Delsarte–Yudin bounds for 41 particles on a circle with the flat-topped repulsion exp(−(r/0.6)⁴)

N = 41 classical particles lie on the unit circle in ℝ², and r is the chord between two. The energy E sums exp(−(r/0.6)⁴) over all 820 pairs, and E₀ is its minimum. Particles may coincide.

Bounds are rounded outwards (lower ones down, upper ones up). Gaps and the slack on the trial come from the printed bounds.

Write exp(−(r/0.6)⁴) as f(t), with t = x·y = 1 − r²/2. For a pair at the angle θ put P_k(t) = cos kθ. By the addition theorem, each structure factor S_k = 1 + (2/41) Σ_pairs P_k(t) is a sum of squares. For h = Σ c_k P_k,
E = 840.5 c₀ − 20.5 h(1) + Σ_pairs (f − h) + 20.5 Σ_(k≥1) c_k S_k,
so E₀ ≥ 840.5 c₀ − 20.5 h(1) if h ≤ f and c₁, c₂, … ≥ 0. Numerically f = 0.176 + 0.330 P₁ + 0.270 P₂ + 0.189 P₃ + 0.104 P₄ + 0.0339 P₅ − 0.0119 P₆ − 0.0324 P₇ − 0.0332 P₈ + … The negative P₆ term rules out h = f.

Linear programs find h, and interval arithmetic proves h ≤ f. The dual optimum (uncertified) gives a particle w partners at each contact point t, and its first negative S_k shows the least degree worth trying next. Up to degree 1 nothing beats h = 0 noticeably.
degree | t (w) with w ≥ 0.01 | f(t) | lower bound | next S_k ≤ −0.002 (k ≤ 41) | seconds
2 | −1 (13.5), 0.474 (26.5) | <10⁻¹², 0.0002 | 0.1 | S₃ = −39 | 0.04
3 | −0.711 (20.3), 0.685 (19.7) | <10⁻¹², 0.047 | 18.7 | S₄ = −39 | 0.07
4 | −1 (8), −0.338 (15.9), 0.74 (14.2), 1 (1.9) | <10⁻¹², <10⁻¹², 0.124, 1 | 74.7 | S₅ = −33 | 0.04
5 | −0.882 (12.8), −0.112 (12.4), 0.713 (11), 1 (3.8) | <10⁻¹², <10⁻¹², 0.079, 1 | 95.40 | S₆ = −18 | 0.04
7 | −1 (4.9), −0.727 (10), −0.038 (10.3), 0.689 (10.5), 1 (4.3) | <10⁻¹², <10⁻¹², <10⁻¹², 0.051, 1 | 99.115 | S₉ = −6.1 | 0.08
9 | −0.989 (5.5), −0.71 (9.5), −0.03 (10.2), 0.691 (10.5), 1 (4.3) | <10⁻¹², <10⁻¹², <10⁻¹², 0.052, 1 | 99.172 | S₁₀ = −5.9 | 0.06
12 | −1 (4.6), …, −0.066 (6.7), 0.066 (3.6), 0.698 (10.3), 1 (4.2) | <10⁻¹², …, <10⁻¹², 2×10⁻¹², 0.06, 1 | 99.365 | S₁₃ = −4.3 | 0.09
41 | −1 (5.1), −0.707 (10.3), 0 (10.3), 0.707 (10.3), 1 (4.1) | <10⁻¹², <10⁻¹², <10⁻¹², 0.071, 1 | 99.441 | – | 0.3

The best of 300 descents puts the particles on 8 sites, to within r = 0.02: 1 site holding 6 and 7 sites holding 5. Pairs of sites lie at t = −1 (×1), −1.000 (×3), −0.724 (×2), −0.710 (×2), −0.697 (×4), −0.028 (×1), −0.009 (×2), 0.009 (×5), 0.697 (×2), 0.710 (×6). Its S_k start 0.014, 0.016, 0.019, 0.025, 0.036, 0.061, 0.16, 41. Its verified energy gives 99.441 ≤ E₀ ≤ 99.807. Random positions average 144.23, so the correlation energy (the amount that the upper bound saves) is 44.42. Relative to the correlation energy, the gap is 224% at degree 2, 183% at 3, 57% at 4, 9.9% at 5, 1.6% at 7, 1.4% at 9, 1.0% at 12 and 0.82% at 41.

A short certificate is exactly
h = 0.14228 + 0.2746 P₁ + 0.2373 P₂ + 0.1765 P₃ + 0.1076 P₄ + 0.0489 P₅ + 0.0128 P₆,
with h ≤ f proved on 24 subintervals. It has h(1) = 0.99998 against f(1) = 1, so E₀ ≥ 99.086. Its slack on the trial is 0.721. From unrounded values, the S_k supply 46.7% of that, including S₁ (11.3%), S₂ (10.9%), S₃ (9.7%), S₄ (7.6%), S₅ (5.0%) and S₆ (2.2%). The table shares out the rest, assigning the trial's pairs to the nearest local minimum of f − h.
t | P₁, P₂, P₃, P₄, P₅, P₆ | f | h | pairs | share of slack
−1 | −1, 1, −1, 1, −1, 1 | <10⁻¹² | −0.00002 | 105 | 0.4%
−0.728 | −0.728, 0.06, 0.641, −0.993, 0.805, −0.179 | <10⁻¹² | −0.00008 | 210 | 3.4%
−0.037 | −0.037, −0.997, 0.111, 0.989, −0.184, −0.975 | <10⁻¹² | −0.00003 | 210 | 7.1%
0.689 | 0.689, −0.051, −0.759, −0.995, −0.612, 0.151 | 0.05053 | 0.05052 | 210 | 42.2%
1 | 1, 1, 1, 1, 1, 1 | 1.00000 | 0.99998 | 85 | 0.2%

The same h gives E₀ ≥ 0.07114N² − 0.49999N for every N.
N | lower | trial's sites × occupancy | upper
39 | 88.704 | 7×5 + 1×4 | 89.371
40 | 93.824 | 8×5 | 94.163
41 | 99.086 | 1×6 + 7×5 | 99.807
42 | 104.49 | 3×6 + 4×5 + 1×4 | 106.23
43 | 110.03 | 3×6 + 5×5 | 111.18

Must particles come close? If all pairs have r ≥ r₀, h ≤ f is only needed there, and degree 41 gives E ≥ 99.726 for r₀ = 0.02 and E ≥ 101.43 for r₀ = 0.05. The last exceeds the upper bound, so every ground state has a pair with r < 0.05.